Relaxation rate of a kinetically constrained spin chain

In equilibrium the sites of an infinite chain independently hold 0 or 1, with probabilities 1/3 and 2/3. Site i is redrawn at rate 1 in the surroundings 0·00, 0·11, 1·01, 1·11 (the dot is site i), and is frozen otherwise. Bound the generator's gap Δ.

All bounds are rounded outwards (lower ones down, upper ones up). The percentage width comes from the printed bounds, as does the percentage after “at least”, which is rounded down.

Minus the generator is H = Σhᵢ, where hᵢ = g(1 − average over site i), and the rate g depends on the context, which is written with a dot for that site. A site with 11 on its right is always mobile, so that string can spread to free any site, and only constants are invariant.

On 2 free sites (in parentheses) between fixed ones, the nonzero blocks of H are
0(00,01,10)00: [[4,−2,−2], [−1,1,0], [−1,0,1]]/3, eigenvalues 0, 1/3, 5/3
0(00,10,11)01: [[2,−2,0], [−1,3,−2], [0,−1,1]]/3, characteristic polynomial x(9x² − 18x + 7), eigenvalues 0, (3 − √2)/3, (3 + √2)/3
0(00,01,10,11)11: [[2,−2,0,0], [−1,3,0,−2], [0,0,2,−2], [0,−1,−1,2]]/3, characteristic polynomial x(x − 1)(3x² − 6x + 2), eigenvalues 0, (3 − √3)/3, 1, (3 + √3)/3
0(01,11)10 (and 4 more with this spectrum): [[2,−2], [−1,1]]/3, eigenvalues 0, 1
1(00,01,10,11)11: [[4,−2,−2,0], [−1,3,0,−2], [−1,0,3,−2], [0,−1,−1,2]]/3, eigenvalues 0, 1 (×2), 2

On 3 free sites, the slowest blocks of H are
0(000,001,010,100,101)00: [[6,−2,−2,−2,0], [−1,1,0,0,0], [−1,0,1,0,0], [−1,0,0,3,−2], [0,0,0,−1,1]]/3, characteristic polynomial x(3x − 1)(27x³ − 99x² + 87x − 11), eigenvalues 0, 0.151, 1/3, 1.13, 2.39
0(000,010,011,100,110,111)01: [[4,−2,0,−2,0,0], [−1,3,−2,0,0,0], [0,−1,3,0,0,−2], [−1,0,0,1,0,0], [0,0,0,0,2,−2], [0,0,−1,0,−1,2]]/3, characteristic polynomial x(x − 1)(9x² − 18x + 2)(9x² − 18x + 7), eigenvalues 0, (3 − √7)/3, (3 − √2)/3, 1, (3 + √2)/3, …
1(000,001,010,100,101)00: [[4,−2,−2,0,0], [−1,3,0,0,−2], [−1,0,1,0,0], [0,0,0,2,−2], [0,−1,0,−1,2]]/3, characteristic polynomial x(81x⁴ − 324x³ + 423x² − 198x + 22), eigenvalues 0, 0.159, 0.736, 1.26, 1.84
1(000,010,011,110,111)01: [[2,−2,0,0,0], [−1,3,−2,0,0], [0,−1,3,0,−2], [0,0,0,2,−2], [0,0,−1,−1,2]]/3, characteristic polynomial x(81x⁴ − 324x³ + 441x² − 234x + 38), eigenvalues 0, 0.288, 0.779, 1.22, 1.71

Upper bounds. A test function Σₓe^(ikx)uₓ gives Δ ≤ f/S, its Dirichlet form over its variance, per site. Below, [w] is 1 where the string w occurs and 0 elsewhere. For u = [01010] at k = π, f sums probability × rate × |change|² over one direction of each move that contributes: 010(1→0)00 4/729 × 1/3 × 1; 0101(1→0)01 16/2187 × 1/3 × 1; 0101(1→0)11 32/2187 × 1/3 × 1. S is the Fourier sum of the covariances at all distances, and both come from unrounded values. The best few distinct bounds from each length of string, with k the best multiple of π/2 or π/3 for each u:
u | mean | covariance at distance 0, 1, … | k | S | f | Δ ≤
[0] | 1/3 | 2/9 | 0 | 2/9 | 34/243 | 17/27
[00] | 1/9 | 8/81, 2/81 | 0 | 4/27 | 8/81 | 2/3
[11] | 4/9 | 20/81, 8/81 | 0 | 4/9 | 80/243 | 20/27
[010] | 2/27 | 50/729, −4/729, 8/729 | π | 74/729 | 10/243 | 15/37
[110] | 4/27 | 92/729, −16/729, −16/729 | π/2 | 124/729 | 8/81 | 18/31
[0101] | 4/81 | 308/6561, −16/6561, 56/6561, −16/6561 | π | 484/6561 | 68/2187 | 51/121
[01010] | 4/243 | 956/59049, −16/59049, 200/59049, −16/59049, … | π | 1484/59049 | 20/2187 | 135/371
[010101] | 8/729 | 0.0109, −64/531441, 0.00232, −64/531441, … | π | 0.01706 | 136/19683 | 0.406
Optimizing u on 2, 3, 7, 9 sites (2, 4, 64, 256 parameters, 0.4 s) gives Δ ≤ 0.605, 0.368, 0.207, 0.187 at k = 0, 0, 23π/48, 23π/48.

Lower bounds. Let εₘ be the least nonzero level of m consecutive terms with the worst fixed boundary. Terms more than 2 apart commute, so their products are ≥ 0, and ‖h‖ ≤ 1. Squaring the block and adding its translates, as Knabe did, then gives Δ ≥ (mεₘ − 2²)/(m − 2), which no length below makes positive. More flexibly, a semidefinite program makes Σᵢⱼhᵢhⱼ/(m − |i − j|) − γΣhᵢ/m + Y⊗1 − 1⊗Y ≥ 0 on the block, where Y acts on the excited states of m − 1 terms, within each class of strings that they connect. Over all translates Y cancels and only distant products are missing, so H² ≥ γH and Δ ≥ γ.
m | largest matrix | εₘ ≥ | that boundary | unknowns in Y | γ | seconds
3 | 8 | 0.1180 | 0…01 | 23 | fails (≈ −0.81) | 0.05
4 | 16 | 0.0343 | 1…00 | 120 | fails (≈ −0.28) | 0.08
5 | 32 | 0.0443 | 1…00 | 540 | 0.0521 | 0.3
6 | 64 | 0.0407 | 1…00 | 2284 | 0.107 | 5
7 | 128 | 0.0436 | 1…00 | – | not run | 0.09
8 | 256 | 0.0442 | 1…00 | – | not run | 0.6

What mattered at m = 5. Each version of that inequality is limited by a worst block state (uncertified), whose products at distance 0, 1, … add up to about the best γ, in units of its energy. With Y = 0 it has 1, 11, 46, 12, 30% of its energy on successive terms, whereas Y forces equal shares.
version | % of its energy in the leading contexts | products by distance | γ
Y = 0 | 0·00: 86, 1·01: 13, 1·11: 1 | 1.000, −0.331, −1.098, 0.012, 0.003 | none
no products beyond distance 2 | 0·00: 69, 1·01: 20, 1·11: 8, 0·11: 3 | 1.000, −0.465, −0.861 | none
full | 0·00: 61, 1·01: 21, 1·11: 11, 0·11: 7 | 1.0000, −0.5073, −0.5411, 0.0843, 0.0163 | 0.0521

So 0.107 ≤ Δ ≤ 0.187, a width of 43% of the upper bound. The level ε₈ ≤ 0.0443, with <1, <1, 3, 3, 19, 36, 22, 17% of its energy on successive terms, lies at least 58% below Δ: the ends put it inside the bulk gap.